The monomer–dimer gas on a three-dimensional net with coordination 4 and 6

The infinite net has sites A, B, C and D in each cell (r₁,r₂,r₃). The bonds are A–A(0,1,0), A–B, A–B(−1,0,0), B–C, B–C(0,0,−1), B–D(0,−1,0), B–D(0,−1,−1), C–C(0,1,0), C–D, C–D(1,0,0), D–D(0,1,0) and their translates, where a bare letter means cell 0. Dimers cover bonds, no two sharing a site, with activity z = 1. Bound the pressure p = lim (ln Z)/N per site.

Bounds are rounded outwards (lower ones down, upper ones up). Gaps and percentages come from the printed numbers.

By Heilmann–Lieb the matching polynomial's roots are real, with squares x ≤ 4(6 − 1) = 20. So p is the mean of g(x) = ½ ln(1 + x), whose derivatives alternate in sign. By Godsil, ⟨xᵏ⟩ counts closed walks of length 2k on the tree of self-avoiding paths.

From A, the paths of 1, 2, … steps number 4, 16, 72, 340, 1604, and the closed walks of 2, 4, … steps 4, 4² + 2×3 + 2×5 = 32, 4³ + 2×4×16 + 2×3² + 2×5² + 72 = 332, then 3996 and 52996.
From B, the paths of 1, 2, … steps number 6, 26, 122, 570, 2594, and the closed walks of 2, 4, … steps 6, 6² + 2×3 + 4×5 = 62, 6³ + 2×6×26 + 2×3² + 4×5² + 122 = 768, then 10502 and 152896.
From C or D, the paths of 1, 2, … steps number 6, 30, 142, 640, 2924, and the closed walks of 2, 4, … steps 6, 6² + 6×5 = 66, 6³ + 2×6×30 + 6×5² + 142 = 868, then 12436 and 187420.
With seven rings of 4 bonds per cell, the mean first departs from that on the tree of all non-reversing paths at k = 4: 19713/2 − 8×7/4 = 19685/2.

For k = 0, 1, …, the moments mₖ = ⟨xᵏ⟩ begin 1, 11/2, 113/2, 709, 19685/2, 145183, 2229382, 35220824. The means of (20 − x)xᵏ begin 29/2, 107/2, 421, 8675/2, 51667, 674278.

A Gauss, Radau or Lobatto rule replaces the spectrum by a few weighted nodes with the same moments up to order K, fixing none, one or both ends of x's range as nodes. The others are the roots of a polynomial that is orthogonal under the weight which vanishes at those ends. The rule integrates a Hermite interpolant of g, whose remainder has one sign, so rules with a node at 0 give lower bounds and the others upper bounds.
K = 1: Lobatto gives (29/40) g(0) + (11/40) g(20), so p ≥ 0.418.
   Gauss gives g(11/2), so p ≤ 0.936.
K = 2: Radau gives (105/226) g(0) + (121/226) g(113/11), so p ≥ 0.648.
   Radau gives (841/946) g(107/29) + (105/946) g(20) ≈ 0.687 + 0.169, so p ≤ 0.856.
K = 3: Lobatto gives 0.3851 g(0) + 0.5604 g(842/107) + 0.05449 g(20) ≈ 0 + 0.6116 + 0.0829, so p ≥ 0.694.
   Gauss, from the roots of 35x² − 531x + 943, gives 0.6885 g(2.054) + 0.31148 g(13.117) ≈ 0.3843 + 0.4123, so p ≤ 0.797.
K = 4: Radau, from the roots of 943x² − 18767x + 71227, gives 0.2989 g(0) + 0.5029 g(5.105) + 0.1982 g(14.80) ≈ 0 + 0.4549 + 0.2735, so p ≥ 0.728.
   Radau, from the roots of 4323x² − 53827x + 73087, gives 0.6062 g(1.551) + 0.3645 g(10.90) + 0.02933 g(20) ≈ 0.284 + 0.451 + 0.045, so p ≤ 0.780.
K = 5: Lobatto, from the roots of 73087x² − 1250796x + 3917201, gives 0.2636 g(0) + 0.471744 g(4.12699) + 0.2481043 g(12.98681) + 0.016552 g(20) ≈ 0 + 0.385537 + 0.327264 + 0.025196, so p ≥ 0.737.
   Gauss, from the roots of 14192x³ − 349083x² + 2083019x − 1795543, gives 0.49751 g(1.0335) + 0.3667 g(7.733) + 0.1358 g(15.83) ≈ 0.177 + 0.397 + 0.192, so p ≤ 0.766.

Gaps are relative to the last row's midpoint, p ≈ 0.753, and K = 9 is skipped.
K | p ≥ | p ≤ | gap/p
6 | 0.746 | 0.762 | 2.1%
7 | 0.7487 | 0.7572 | 1.1%
8 | 0.7511 | 0.7559 | 0.64%
10 | 0.7525 | 0.7542 | 0.23%
11 | 0.75282 | 0.75373 | 0.12%
These rules and 11 exact moments took 2 s. The Mayer series begins 11/4 − 113/8 + 709/6 − 19685/16 ≈ −1124, with growing terms. Over a range of z, K = 8 gives:
z | p ≥ | p ≤
1/4 | 0.362390 | 0.362471
1/2 | 0.53813 | 0.53898
1 | 0.7511 | 0.7559
2 | 0.992 | 1.010
4 | 1.254 | 1.295
10 | 1.616 | 1.707

The covered share of the sites is ρ = ⟨zx/(1 + zx)⟩. Its derivatives in x alternate too, and the rules without the top node are Padé approximants. These are the first few.
ρ ≤ 11z/(2 + 11z) ≤ 0.8462
ρ ≥ 121z/(22 + 226z) ≥ 0.4879
ρ ≤ (385z + 1886z²)/(70 + 1062z + 1886z²) ≤ 0.7525
ρ ≥ (10373z + 99878z²)/(1886 + 37534z + 142454z²) ≥ 0.6061
ρ ≤ (156112z + 2236217z² + 3591086z³)/(28384 + 698166z + 4166038z² + 3591086z³) ≤ 0.7053
K = 11 gives 0.6675 ≤ ρ ≤ 0.6727. The Bethe approximation, which ignores rings, gives p ≈ 0.75277, and that lies 0.0066% of p below the lower bound.